Bosons at fillings 1, 2 and 6 of the lowest Landau level, with dipolar repulsion and a contact force

Spinless bosons on the infinite plane are confined to the lowest Landau level, with ν particles per flux quantum. Lengths are in magnetic lengths. Parallel dipoles stand side by side in a frozen Gaussian transverse state with oscillator length 1. The net contact term is tuned to zero, and the rest falls as 1/r³. The pair potential is v(r) = 2 (4/√π) ∫₀^∞ s² exp(−s²r²) ds/(1 + 2s²)^(3/2). A contact force adds the pseudopotential V₀ = 1. We bound ε, the least interaction energy per particle less the uniform mean field, in this projected model.

Bounds are rounded outwards: lower ones and their terms down, and upper ones (the trial states' energies) up. Gaps and percentages come from the printed numbers.

The guiding centres Rⱼ have a structure factor s = ⟨|Σⱼ exp(ik·Rⱼ)|²⟩/N ≥ 0, averaged over angles and without the mean density's peak. Write x = k² and [f] = ∫s f exp(−x/2) dx. A particle has on average aₘ = 2ν − 2(−1)ᵐ + [Lₘ] ≥ 0 partners of relative angular momentum m, with Laguerre's Lₘ(x). The statistics make aₘ = 0 for odd m. With U = 1 + v̂/(4π), ε = ε₀ + [U]/2, where ε₀ = −½∫U exp(−x/2) dx = −1.266, rounded down. Since s ≥ 0, any W ≤ U has [W] ≤ [U]. A certificate is a W whose moment the constraints bound from below. Interval arithmetic proves each inequality for all x > 0.

ν = 1.
W = −0.194L₁ + 0.025L₃ = −0.169 + 0.119x + 0.075x²/2 − 0.025x³/6 ≤ U

x | 0.5 | 1 | 2 | 4 | 7.4 | 10 | 15
U | 1.363 | 1.275 | 1.193 | 1.125 | 1.080 | 1.063 | 1.045
W | −0.101 | −0.017 | 0.186 | 0.640 | 1.077 | 0.604 | −4.009

So [W] = 0.338 + 0.338ν, and ε ≥ −1.266 + 0.338 = −0.928.

ν = 2. Use the same certificate.

So [W] = 0.338 + 0.338ν, and ε ≥ −1.266 + 0.507 = −0.759.

ν = 6. Use the same certificate.

So [W] = 0.338 + 0.338ν, and ε ≥ −1.266 + 1.183 = −0.083.

From above, a condensate with one vortex in each cell of area 2π has ε = νΣU(G²) exp(−G²/2), over nonzero reciprocal vectors. The triangular lattice's first shells, of six each, have G² = 4π/√3 times 1, 3 and 4, where U = 1.081, 1.032 and 1.025. The table sums all shells, unrounded. Laughlin's 1/p state has aₘ = 0 for m < p, so its energy is at most the largest that the constraints then allow.

State | ν = 1 | ν = 2 | ν = 6
triangular vortex lattice | 0.18 | 0.35 | 1.04
square vortex lattice | 0.20 | 0.40 | 1.18
domains of Laughlin's 1/2 and a vortex lattice | 0.32 (lattice at ν = 5/4) | 0.70 (lattice at ν = 9/4) | –

Optimized lower bounds follow, first from the pair constraints up to a given m, and last with one group of them left out.

Constraints | ν = 1 | ν = 2 | ν = 6 | Time
s ≥ 0 alone | −1.27 | −1.27 | −1.27 | –
m ≤ 1 | −1.27 | −1.27 | −1.27 | 0.01 s
m ≤ 3 | −0.93 | −0.76 | −0.08 | 0.03 s
m ≤ 5 | −0.89 | −0.72 | −0.04 | 0.03 s
m ≤ 7 | −0.89 | −0.72 | −0.04 | 0.05 s
m ≤ 11 | −0.88 | −0.71 | −0.03 | 0.05 s
m ≤ 15 | −0.88 | −0.71 | −0.03 | 0.07 s
m ≤ 19 | −0.88 | −0.71 | −0.03 | 0.08 s
m ≤ 19 without the statistics' zeros | −1.27 | −1.27 | −1.27 | –
m ≤ 19 without aₘ ≥ 0 | −0.93 | −0.75 | −0.06 | –

With gaps relative to |ε₀|:
At ν = 1, −0.88 ≤ ε ≤ 0.18 (84%).
At ν = 2, −0.71 ≤ ε ≤ 0.35 (84%).
At ν = 6, −0.03 ≤ ε ≤ 1.04 (85%).

The first amplitudes at the relaxations' optima are uncertified, and 0 means under 0.0005.

m | 0 | 2 | 4 | 6
pseudopotential Vₘ | 1.34 | 0.0583 | 0.0254 | 0.0149
ν = 1: aₘ with pair constraints | 0.72 | 7.38 | 0 | 4.36
in the best trial state | 2.32 | 6.13 | 0 | 8.57
ν = 2: aₘ with pair constraints | 3.03 | 13.55 | 0 | 12.36
in the best trial state | 4.64 | 12.26 | 0 | 17.14
ν = 6: aₘ with pair constraints | 12.30 | 38.12 | 0 | 46.07
in the best trial state | 13.92 | 36.79 | 0 | 51.43